The anatomy of a DQG certificate for HNOH with N–H1 at 1.8 Å, (11e, 9o)

The model geometry is planar Cs, with these bond lengths in Å: N–O 1.34; N–H1 1.03; O–H2 0.97. Angles: H1–N–O 101°, H2–O–N 105°. Dihedral: H1–N–O–H2 180°. From there N–H1 is set to 1.8 Å, the pieces moving rigidly. H is the Coulomb Hamiltonian of 11 electrons in the 9 natural orbitals of a ²A″ CASSCF/cc-pVDZ solution, with 3 inner orbitals (3 a′) kept full. This finite model is defined by its integrals in double precision, and its lower bounds say nothing about the continuum.

Orbitals (Cs labels; main atomic weights):
1 (a′): on N; N 2s 84%
2 (a″): π(N–O); O 2p 84%, N 2p 16%
3 (a′): σ(O–H2); O 2p 64%, H2 1s 26%
4 (a′): σ(N–O); O 2p 55%, N 2p 41%
5 (a′): σ(N–H1); N 2p 50%, H1 1s 48%
6 (a″): π*(N–O); N 2p 84%, O 2p 16%
7 (a′): σ*(N–H1); H1 1s 51%, N 2p 46%
8 (a′): σ*(N–O); N 2p 48%, O 2p 31%
9 (a′): σ*(O–H2); H2 1s 60%, O 2p 23%, non-valence 10%

The determinant Φ with occupations |222221000⟩ and unpaired spins up lies at −130.2419 hartree. E is H's lowest doublet eigenvalue, in millihartree (mEh) from there, and −E will be called the correlation energy. Which spin and symmetry blocks of the D, Q and G conditions carry the lower bound, and which squares hold its slack?

Energy bounds are rounded outwards (lower ones down, upper ones up). The gaps and percentages that follow come from the printed numbers, except the channels' shares in Φ and Ψ, which are rounded to add up to 100%.

⟨H⟩ is linear in the one- and two-electron density matrices (the moments), so its minimum under conditions that every state obeys is a lower bound, here certified in interval arithmetic. The minimizing moments are called the optimum. With annihilators a, occupations n = a†a and their total N, ⟨B†B⟩ ≥ 0 for any linear combination B of monomials aa (D), a†a† (Q) or a†a (G). The moments are averaged over the doublet (Φ's and Ψ's below, too), and obey the sum rules ⟨S²⟩ = 3/4 and ⟨X(N − 11)⟩ = 0 for X = 1 or a†a. So the 11 electrons form 35/2 singlet and 75/2 triplet pairs, and the 7 holes 15/2 and 27/2. The singlet operators are P(p,q) = (a_p↑a_q↓ + a_q↑a_p↓)/√2, P(p,p) = a_p↑a_p↓ and C(p,q) = (a†_p↑a_q↑ + a†_p↓a_q↓)/√2, and the triplets are represented by R(p,q) = a_p↑a_q↑ and M(p,q) = a†_p↑a_q↓. Each condition thus splits into a singlet and a triplet channel, which are matrices with a row for each operator.

Full CI (2,968 ²A″ functions) gives a state Ψ with the leading weights |222221000⟩ 0.806, |222201200⟩ 0.116, |222211100⟩ 0.035, |222021020⟩ 0.0084, |212122010⟩ 0.0077, |220221002⟩ 0.0062 and occupations 1.995, 1.987, 1.976, 1.962, 1.717, 1.013, 0.285, 0.042, 0.023. Ψ proves E ≤ −163.1 and is numerically exact, so a lower bound's gap to that is its own slack. DQG gives E ≥ −186.7 in 1 s, a gap of 23.6 mEh, or 14% of the correlation energy.

The multipliers found write H − L = Σ w B†B, with L the bound and w ≥ 0 in mEh, up to the sum rules and the spin average. So in Φ the squares add up to −L = 186.7 mEh. These are the largest, with the leading terms of each normalized B (all such details are uncertified).
block | terms of B that annihilate Φ | its other terms | w | ⟨B†B⟩ in Φ | product
G singlet A′ | 0.56 C(4,8) + 0.35 C(9,9) + 0.35 C(3,9) + … | 0.30 C(3,3) − 0.21 C(5,5) − 0.20 C(1,1) − 0.18 C(6,6) + 0.13 C(2,2) + … | 1921 | 0.025 | 48.0
G singlet A′ | 0.47 C(5,7) + 0.43 C(4,8) + 0.34 C(7,7) + … | 0.34 C(5,5) − 0.21 C(3,3) + 0.21 C(7,5) − 0.14 C(4,4) + 0.08 C(6,2) + … | 626 | 0.052 | 32.6
G triplet A′ | 0.75 M(5,7) + 0.39 M(1,7) − 0.28 M(4,8) + … | −0.27 M(7,5) + 0.11 M(6,6) + … | 251 | 0.079 | 19.8
G singlet A′ | 0.79 C(3,9) − 0.32 C(9,9) + 0.23 C(8,8) + … | −0.28 C(3,3) + 0.15 C(4,4) + 0.09 C(6,6) + 0.08 C(9,3) + 0.07 C(1,1) + … | 1056 | 0.012 | 12.7
That is 61% of the sum.

In Ψ they add up to the gap, and the bound would be exact if every B annihilated Ψ. These are the largest there.
block | terms of B that annihilate Φ | its other terms | w | ⟨B†B⟩ in Ψ | product
G singlet A′ | 0.56 C(4,8) + 0.35 C(9,9) + 0.35 C(3,9) + … | 0.30 C(3,3) − 0.21 C(5,5) − 0.20 C(1,1) − 0.18 C(6,6) + 0.13 C(2,2) + … | 1921 | 0.0011 | 2.11
G singlet A′ | 0.79 C(3,9) − 0.32 C(9,9) + 0.23 C(8,8) + … | −0.28 C(3,3) + 0.15 C(4,4) + 0.09 C(6,6) + 0.08 C(9,3) + 0.07 C(1,1) + … | 1056 | 0.0012 | 1.27
G triplet A′ | 0.75 M(5,7) + 0.39 M(1,7) − 0.28 M(4,8) + … | −0.27 M(7,5) + 0.11 M(6,6) + … | 251 | 0.0048 | 1.20
G singlet A′ | 0.47 C(5,7) + 0.43 C(4,8) + 0.34 C(7,7) + … | 0.34 C(5,5) − 0.21 C(3,3) + 0.21 C(7,5) − 0.14 C(4,4) + 0.08 C(6,2) + … | 626 | 0.0016 | 1.00
That is 24% of the sum.

Each channel's share of those two sums, over all its squares before rounding, and the bound without it:
channel | rows | in Φ | in Ψ | E ≥ without it | factor on the gap
D singlet | 45 | 5% | 3% | −189.8 | ×1.13
D triplet | 36 | < 1% | < 1% | −186.7 | ×1.00
Q singlet | 45 | 15% | 17% | −229.3 | ×2.81
Q triplet | 36 | < 1% | 7% | −189.6 | ×1.12
G singlet | 81 | 58% | 47% | −1204 | ×44.1
G triplet | 81 | 22% | 26% | −206.6 | ×1.84

Without the G singlet, the optimum violates G, for example on orbitals 4 [σ(N–O)], 7 [σ*(N–H1)], 8 [σ*(N–O)] and 9 [σ*(O–H2)]. Take B₁ = n₇↓, B₂ = n₉↑ and B₃ = a†₄↑a₈↑.
rounded mean of | Ψ | optimum
B₁†B₁ = n₇↓ | 0.142 | 0.491
B₂†B₂ = n₉↑ | 0.012 | 0.422
B₃†B₃ = (1−n₄↑)n₈↑ = n₈↑ − n₄↑n₈↑ | 0.018 | 0.214
B₁†B₂ = n₇↓n₉↑ | 0.002 | 0.377
B₁†B₃ = n₇↓a†₄↑a₈↑ | 0.001 | 0.149
B₂†B₃ = n₉↑a†₄↑a₈↑ | 0.000 | −0.223
For B = B₁ − B₂ − B₃, the last column gives ⟨B†B⟩ = 0.491 + 0.422 + 0.214 − 2×0.377 − 2×0.149 − 2×0.223 = −0.371, against 0.166 in Ψ.

Without the Q singlet, the optimum violates Q, for example on orbitals 2 [π(N–O)] and 6 [π*(N–O)]. Take B₁ = a†₆↑a†₆↓ and B₂ = a†₂↑a†₂↓.
rounded mean of | Ψ | optimum
B₁†B₁ = (1−n₆↑)(1−n₆↓) = 1 − n₆↑ − n₆↓ + n₆↑n₆↓ | 0.000 | 0.008
B₂†B₂ = (1−n₂↑)(1−n₂↓) = 1 − n₂↑ − n₂↓ + n₂↑n₂↓ | 0.000 | −0.011
B₁†B₂ = a₆↓a₆↑a†₂↑a†₂↓ = a†₂↑a†₂↓a₆↓a₆↑ | 0.000 | −0.093
The last column's −0.011 for B₂ is already impossible, and the cross term makes it worse. For B = B₁ + B₂, ⟨B†B⟩ = 0.008 − 0.011 − 2×0.093 = −0.189, against 0.000 in Ψ.

Without the G triplet, the optimum violates G, for example on orbitals 4 [σ(N–O)] and 8 [σ*(N–O)]. Take B₁ = a†₈↑a₄↓ and B₂ = a†₄↑a₈↓.
rounded mean of | Ψ | optimum
B₁†B₁ = n₄↓(1−n₈↑) = n₄↓ − n₄↓n₈↑ | 0.972 | 0.963
B₂†B₂ = (1−n₄↑)n₈↓ = n₈↓ − n₄↑n₈↓ | 0.011 | 0.002
B₁†B₂ = a†₄↓a₈↑a†₄↑a₈↓ = −a†₄↑a†₄↓a₈↓a₈↑ | 0.100 | 0.137
In the last column the cross term's size exceeds the Cauchy–Schwarz limit √(0.963×0.002) = 0.044. For B = B₁ − 5B₂, ⟨B†B⟩ = 0.963 + 25×0.002 − 10×0.137 = −0.357, against 0.247 in Ψ.

Without the D singlet, the optimum violates D, for example on orbitals 6 [π*(N–O)] and 8 [σ*(N–O)]. Take B₁ = a₈↓a₈↑ and B₂ = a₆↓a₆↑.
rounded mean of | Ψ | optimum
B₁†B₁ = n₈↑n₈↓ | 0.012 | 0.017
B₂†B₂ = n₆↑n₆↓ | 0.013 | 0.003
B₁†B₂ = a†₈↑a†₈↓a₆↓a₆↑ | 0.000 | −0.037
In the last column the cross term's size exceeds the Cauchy–Schwarz limit √(0.017×0.003) = 0.007. For B = B₁ + B₂, ⟨B†B⟩ = 0.017 + 0.003 − 2×0.037 = −0.054, against 0.025 in Ψ.

Without the Q triplet, the optimum violates Q, for example on orbitals 2 [π(N–O)] and 6 [π*(N–O)]. For B = a†₂↑a†₆↑, B†B = (1−n₂↑)(1−n₆↑) = 1 − n₂↑ − n₆↑ + n₂↑n₆↑ has the rounded mean 0.000 in Ψ, but −0.006 in that optimum.

Dropping a single symmetry block of G gives these lower bounds, and factors on the gap.
symmetry | rows | singlet | triplet
A′ | 53 | −1202 (×44.0) | −206.6 (×1.84)
A″ | 28 | −188.3 (×1.07) | −186.8 (×1.00)